A moment bootstrap for the Hubbard model with exchange on a chain with four-rings and four sites per cell at n = 1

Spin-½ electrons move on an infinite one-dimensional lattice with sites A, B, C and D in each cell. Each cell's bonds, with the far end's cell offset in brackets, are of four types:
  α: A–D
  β: B–D, C–D
  γ: A–A(1)
  δ: D–D(1)
Coordination numbers are 3 for A, 1 for B and C, and 5 for D.

  H = Σ_bonds [−t T_ij + J S_i·S_j] + Σ_sites (U/2) q_i²,

with T_ij = Σ_σ (c†_iσ c_jσ + h.c.), q_i = n_i − 1 and S_i the spin at i. Here t = 1, J = −0.4 and U = 4. There is n = 1 electron per site, and e is the ground-state energy per site. Which families of operators raise the lower bound on e most?

Bounds on e are rounded outwards (lower ones down, upper ones up). Gaps and percentages come from the rounded bounds.

For any operators O_a, the matrix ⟨O_a† O_b⟩ is positive semidefinite. The expectation values (moments) of a ground state averaged over the symmetries of H, particle–hole included, obey this. So the least energy of all symmetric moments that do, and that have the given density, is a lower bound, which a sum of squares certifies. Sites are named by position, so B1 is site B of cell 1. The equations of motion
  [c↑(A1), H] = −[c↑(A0) + c↑(D1) + c↑(A2)] + 4(n↓(A1) − ½) c↑(A1) − 0.2([S(A0) + S(D1) + S(A2)]·σ c(A1))↑,
  [c↑(B0), H] = 4(n↓(B0) − ½) c↑(B0) − c↑(D0) − 0.2(S(D0)·σ c(B0))↑,
  [c↑(D1), H] = −[c↑(D0) + c↑(A1) + c↑(B1) + c↑(C1) + c↑(D2)] + 4(n↓(D1) − ½) c↑(D1) − 0.2([S(D0) + S(A1) + S(B1) + S(C1) + S(D2)]·σ c(D1))↑
suggest which O to try, with σ the Pauli matrices.

Positive density matrices on single bonds, kept throughout, give e ≥ −1.4413. At that optimum the amplitudes g = ⟨c†_i↑ c_j↑⟩ around site D have Σg² = 5 × 0.4755² ≈ 1.131, above Pauli's limit ⟨n↑⟩(1 − ⟨n↑⟩) = 0.500 × 0.500 ≈ 0.250. Operators are taken from windows: those of radius 0 to 3, counted in bonds, around the sites A0 B0 D0 A1 D1 hold 5, 12, 20 and 28 sites. Taking as O every c_i and c†_i in the largest window gives −0.8041. That optimum has Σg² = 0.177² + 2 × 0.285² + 2 × 0.159² ≈ 0.244. The site is empty, spin up, spin down or doubly occupied with probabilities 0.058, 0.442, 0.442 and 0.058, for which Cauchy–Schwarz allows 0.442(√0.058 + √0.058)² ≈ 0.103, so no state has these moments. Adding b_iσ = (2n_i,−σ − 1)c_iσ gives −0.6295. With windows of radius 0, 1, 2 and 3 this bound is −0.8860, −0.6372, −0.6304 and −0.6295.

Upper bounds come from trial states. Uncorrelated sites, filled at random so as to minimize just the on-site terms, have energy 0. A Hartree–Fock state in a doubled cell (local spins up to 0.44, hardly any net spin) gives e ≤ −0.4446. Matrix-product states of bond dimension 16, 40 and 100 give e ≤ −0.4751, −0.4856 and −0.4889. A gap is the distance from a lower bound to −0.4889, relative to the energy 0.4889 gained over the uncorrelated sites.

Each round now tries every remaining family and keeps the best. One-site operators fill the window of radius 1, and the others that of radius 0, which has 5 bonds. Here a pair i, j is a bond; a triple i, j, k is any three connected sites; l is two bonds from i. Adjoints and all spin components are included. The 4-site ρ is the density matrix of the sites A0 D0 A1 D1 and A0 B0 C0 D0. A ground state also has ⟨[H, O]⟩ = 0, which is tried for number-conserving O of low degree whose equation needs no new moments. Each entry is the rise of the rounded lower bound, in percent of the distance 0.1406 from −0.6295 to the upper bound, and 0 stands for anything under 0.05.
family | new moments at first | round 1 | round 2 | round 3 | round 4 | round 5 | round 6
{n_i, n_i², S_i, c†_i c_j} | 93 | 23.3 | 0 | 0 | 0 | 0 | 0.1
{c_i c_i, c_i c_j} | 31 | 24.3 | 0 | 0 | 0 | 0 | 0.1
q_i c_j | 110 | 17.1 | 4.5 | 0.6 | 0.4 | 0.4 | 0.3
S_i c_j | 117 | 44.8 | kept | kept | kept | kept | kept
c†_i c_j c_j | 106 | 18.4 | 4.5 | 1.0 | 0.6 | 0.5 | 0.4
S_i S_j | 16 | 0 | 0 | 0 | 0 | 0 | 0
q_i q_j | 10 | 0 | 0 | 0 | 0 | 0 | 0
S_i b_j | 117 | 19.5 | 9.8 | kept | kept | kept | kept
c†_i c_j c_k | 554 | 1.1 | 4.4 | 2.1 | 1.1 | 0.8 | 0.6
S_i c_l | 145 | 3.0 | 5.5 | 4.5 | kept | kept | kept
4-site ρ | 516 | 20.6 | 4.0 | 4.1 | 2.3 | 1.6 | kept
⟨[H, O]⟩ = 0 | 0 | no equations | 2.6 | 2.3 | 2.3 | kept | kept
Once S_i c_j is in, the gain from c†_i c_j c_k grows from 1.1% to 4.4%. Once S_i c_j is in, the gain from ⟨[H, O]⟩ = 0 grows from 0% to 2.6%. Most of what {c_i c_i, c_i c_j} offered in round 1 is also supplied by S_i c_j. Most of what {n_i, n_i², S_i, c†_i c_j} offered in round 1 is also supplied by S_i c_j.

In the ladder each row adds to those above it. The last columns are some uncertified means at one optimum. Sums and limits use their unrounded values.
added | moments | largest matrix | seconds for this solve alone | lower bound | gap | q_i² on B and C | T_ij on α | T_ij on β | T_ij on γ | T_ij on δ | Σg² | its Cauchy–Schwarz limit
bonds only | 27 | 4 | <0.1 | −1.4413 | 195% | 0.346 | 1.902 | 1.902 | 1.902 | 1.902 | 1.131 | 0.226
c_i | 48 | 28 | <0.1 | −0.8041 | 64% | 0.117 | 0.706 | 1.141 | 1.092 | 0.634 | 0.244 | 0.103
b_i | 102 | 56 | <0.1 | −0.6295 | 29% | 0.110 | 0.647 | 0.951 | 0.919 | 0.617 | 0.187 | 0.195
S_i c_j | 219 | 66 | <0.1 | −0.5665 | 16% | 0.116 | 0.640 | 0.924 | 0.957 | 0.631 | 0.182 | 0.203
S_i b_j | 349 | 76 | 0.1 | −0.5527 | 13% | 0.115 | 0.659 | 0.907 | 0.942 | 0.644 | 0.182 | 0.212
S_i c_l | 519 | 84 | 0.2 | −0.5464 | 12% | 0.117 | 0.621 | 0.919 | 0.957 | 0.650 | 0.182 | 0.213
⟨[H, O]⟩ = 0 | 519 | 84 | 0.2 | −0.5431 | 11% | 0.110 | 0.611 | 0.920 | 0.964 | 0.597 | 0.174 | 0.207
4-site ρ | 972 | 84 | 1 | −0.5409 | 11% | 0.107 | 0.615 | 0.897 | 0.962 | 0.597 | 0.169 | 0.205
c†_i c_j c_k | 1568 | 120 | 4 | −0.5400 | 10% | 0.108 | 0.615 | 0.898 | 0.964 | 0.600 | 0.169 | 0.205
all the others at once | 1900 | 140 | 5 | −0.5377 | 10% | 0.108 | 0.622 | 0.896 | 0.961 | 0.607 | 0.171 | 0.208
A spin with five neighbours has Σ_j S_i·S_j ≥ −1.75. In the row 'bonds only', site D holds a spin with probability 0.654, which allows −1.145, yet the sum is −2.454. The later rows respect this to 0.01 at that site.

From the bound −0.5400 after round 6, leaving out c_i costs 0.1812; b_i costs 0.0972; S_i c_j costs 0.0326; S_i b_j costs 0.0096; S_i c_l costs 0.0036; 4-site ρ costs 0.0020; ⟨[H, O]⟩ = 0 costs 0.0020; c†_i c_j c_k costs 0.0009.

The gap 0.0488 of the best bound splits among the terms of H by the difference of their uncertified means:
term | coefficient per site | mean in the bound | in the best trial state | part of the gap
q_i² on A | 0.5 | 0.2506 | 0.2715 | 0.0105
q_i² on B and C | 1 | 0.1076 | 0.1269 | 0.0193
q_i² on D | 0.5 | 0.2961 | 0.3253 | 0.0146
T_ij on α bonds | −0.25 | 0.6217 | 0.6152 | 0.0016
S_i·S_j on α bonds | −0.1 | −0.0416 | −0.0800 | 0.0038
T_ij on β bonds | −0.5 | 0.8963 | 0.9439 | −0.0238
S_i·S_j on β bonds | −0.2 | −0.2653 | −0.2597 | −0.0011
T_ij on γ bonds | −0.25 | 0.9611 | 0.9259 | 0.0088
S_i·S_j on γ bonds | −0.1 | −0.1837 | −0.2165 | 0.0033
T_ij on δ bonds | −0.25 | 0.6074 | 0.5783 | 0.0073
S_i·S_j on δ bonds | −0.1 | −0.0152 | −0.0599 | 0.0045

Result: −0.5377 ≤ e ≤ −0.4889, a gap of 10%. The best mean-field energy found, −0.4446, is too high by 0.0443 to 0.0931.